The curvature of the energy in N for hard-core bosons on a square with a triangular roof

The bonds ⟨ij⟩ are 1–2, 1–4, 1–5, 2–3, 2–5, 3–4. N bosons, at most one to a site, have H = Σ [V nᵢnⱼ − t(bᵢ†bⱼ + bⱼ†bᵢ)]. With E(N) the lowest eigenvalue, is G = E(N + 1) + E(N − 1) − 2E(N) positive?
  (a) N = 2; t = 1; V = 3
  (b) N = 2; t = 2; V = 8 on 1–2, 6 on 1–5, 2–5 and 1 elsewhere

Bounds are rounded outwards (lower ones down, upper ones up). Percentages come from the rounded numbers as printed.

(a) Take N = 1. No off-diagonal element is positive, so by Perron–Frobenius some ground state is nonnegative and has every symmetry. Up to the site permutation (1 2)(3 4), the amplitudes (with their weights) are ψ₁ on 10000 (2), ψ₂ on 00100 (2), ψ₃ on 00001 (1). The weight w counts the configurations that share an amplitude. H is symmetric for the squared norm Σ wψ², and ⟨H⟩ = Σ wψ(Hψ)/Σ wψ². On the amplitudes, H acts as
  (Hψ)₁ = −ψ₁ − ψ₂ − ψ₃
  (Hψ)₂ = −ψ₁ − ψ₂
  (Hψ)₃ = −2ψ₁
For any positive ψ, the lowest level is a weighted average of the entry-by-entry ratios Hψ/ψ, as the overlap of ψ with that nonnegative ground state shows. So the least ratio is a lower bound (Barta), while ⟨H⟩ is an upper bound. ψ = (31, 21, 25) gives Hψ = (−77, −52, −62), with ratios of about −2.48, −2.48, −2.48. The least gives E(1) ≥ −77/31 ≥ −2.4839, and ⟨H⟩ = (−4774 − 2184 − 1550)/(1922 + 882 + 625) = −2836/1143 ≤ −2.4811.

Take N = 2. The amplitudes (with their weights) are ψ₁ on 11000 (1), ψ₂ on 10100 (2), ψ₃ on 10010 (2), ψ₄ on 10001 (2), ψ₅ on 00110 (1), ψ₆ on 00101 (2). Now
  (Hψ)₁ = 3ψ₁ − 2ψ₂ − 2ψ₄
  (Hψ)₂ = −ψ₁ − 2ψ₃ − ψ₅ − ψ₆
  (Hψ)₃ = −2ψ₂ + 3ψ₃ − ψ₆
  (Hψ)₄ = −ψ₁ + 2ψ₄ − ψ₆
  (Hψ)₅ = −2ψ₂ + 3ψ₅
  (Hψ)₆ = −ψ₂ − ψ₃ − ψ₄ − ψ₆
ψ = (16, 35, 18, 11, 12, 35) gives Hψ = (−44, −99, −51, −29, −34, −99), with ratios of about −2.75, −2.83, −2.83, −2.64, −2.83, −2.83. The least gives E(2) ≥ −17/6 ≥ −2.8334, and ⟨H⟩ = (−704 − 6930 − 1836 − 638 − 408 − 6930)/(256 + 2450 + 648 + 242 + 144 + 2450) = −8723/3095 ≤ −2.8184.

Take N = 3. The amplitudes (with their weights) are ψ₁ on 11100 (2), ψ₂ on 11001 (1), ψ₃ on 10110 (2), ψ₄ on 10101 (2), ψ₅ on 10011 (2), ψ₆ on 00111 (1). Now
  (Hψ)₁ = 5ψ₁ − ψ₃ − ψ₄ − ψ₅
  (Hψ)₂ = 9ψ₂ − 2ψ₄
  (Hψ)₃ = −ψ₁ + 5ψ₃ − ψ₆
  (Hψ)₄ = −ψ₁ − ψ₂ + 3ψ₄ − 2ψ₅ − ψ₆
  (Hψ)₅ = −ψ₁ − 2ψ₄ + 6ψ₅
  (Hψ)₆ = −2ψ₃ − 2ψ₄ + 3ψ₆
ψ = (10, 6, 8, 25, 11, 26) gives Hψ = (6, 4, 4, 11, 6, 12), with ratios of about 0.6, 0.67, 0.5, 0.44, 0.55, 0.46. The least gives E(3) ≥ 0.44, and ⟨H⟩ = (120 + 24 + 64 + 550 + 132 + 312)/(200 + 36 + 128 + 1250 + 242 + 676) = 601/1266 ≤ 0.4748.

Hence G ≥ 0.44 − 2.4839 − 2·(−2.8184) = 3.5929 and G ≤ 0.4748 − 2.4811 − 2·(−2.8334) = 3.6605, a range of 1.9% of the uncertified numerical value 3.631. So G > 0, and at any chemical potential μ strictly between −0.3345 and 3.2584, E − μN is lower at N = 2 than at 1 or 3.

(b) Take N = 1. Up to the site permutation (1 2)(3 4), the amplitudes (with their weights) are ψ₁ on 10000 (2), ψ₂ on 00100 (2), ψ₃ on 00001 (1). Now
  (Hψ)₁ = −2ψ₁ − 2ψ₂ − 2ψ₃
  (Hψ)₂ = −2ψ₁ − 2ψ₂
  (Hψ)₃ = −4ψ₁
ψ = (31, 21, 25) gives Hψ = (−154, −104, −124), with ratios of about −4.97, −4.95, −4.96. The least gives E(1) ≥ −154/31 ≥ −4.9678, and ⟨H⟩ = (−9548 − 4368 − 3100)/(1922 + 882 + 625) = −5672/1143 ≤ −4.9623.

Take N = 2. The amplitudes (with their weights) are ψ₁ on 11000 (1), ψ₂ on 10100 (2), ψ₃ on 10010 (2), ψ₄ on 10001 (2), ψ₅ on 00110 (1), ψ₆ on 00101 (2). Now
  (Hψ)₁ = 8ψ₁ − 4ψ₂ − 4ψ₄
  (Hψ)₂ = −2ψ₁ − 4ψ₃ − 2ψ₅ − 2ψ₆
  (Hψ)₃ = −4ψ₂ + ψ₃ − 2ψ₆
  (Hψ)₄ = −2ψ₁ + 4ψ₄ − 2ψ₆
  (Hψ)₅ = −4ψ₂ + ψ₅
  (Hψ)₆ = −2ψ₂ − 2ψ₃ − 2ψ₄ − 2ψ₆
ψ = (6, 17, 13, 4, 9, 15) gives Hψ = (−36, −112, −85, −26, −59, −98), with ratios of about −6, −6.59, −6.54, −6.5, −6.56, −6.53. The least gives E(2) ≥ −112/17 ≥ −6.5883, and ⟨H⟩ = (−216 − 3808 − 2210 − 208 − 531 − 2940)/(36 + 578 + 338 + 32 + 81 + 450) = −9913/1515 ≤ −6.5432.

Take N = 3. The amplitudes (with their weights) are ψ₁ on 11100 (2), ψ₂ on 11001 (1), ψ₃ on 10110 (2), ψ₄ on 10101 (2), ψ₅ on 10011 (2), ψ₆ on 00111 (1). Now
  (Hψ)₁ = 7ψ₁ − 2ψ₃ − 2ψ₄ − 2ψ₅
  (Hψ)₂ = 20ψ₂ − 4ψ₄
  (Hψ)₃ = −2ψ₁ − 2ψ₆
  (Hψ)₄ = −2ψ₁ − 2ψ₂ + 6ψ₄ − 4ψ₅ − 2ψ₆
  (Hψ)₅ = −2ψ₁ − 4ψ₄ + 7ψ₅
  (Hψ)₆ = −4ψ₃ − 4ψ₄ + ψ₆
ψ = (10, 3, 29, 15, 8, 40) gives Hψ = (−34, 0, −100, −48, −24, −136), with ratios of about −3.4, 0, −3.45, −3.2, −3, −3.4. The least gives E(3) ≥ −100/29 ≥ −3.4483, and ⟨H⟩ = (−680 − 5800 − 1440 − 384 − 5440)/(200 + 9 + 1682 + 450 + 128 + 1600) ≤ −3.3777.

Hence G ≥ −3.4483 − 4.9678 − 2·(−6.5432) = 4.6703 and G ≤ −3.3777 − 4.9623 − 2·(−6.5883) = 4.8366, a range of 3.5% of the numerical value 4.744. So G > 0, and at any chemical potential μ strictly between −1.5754 and 3.0949, E − μN is lower at N = 2 than at 1 or 3.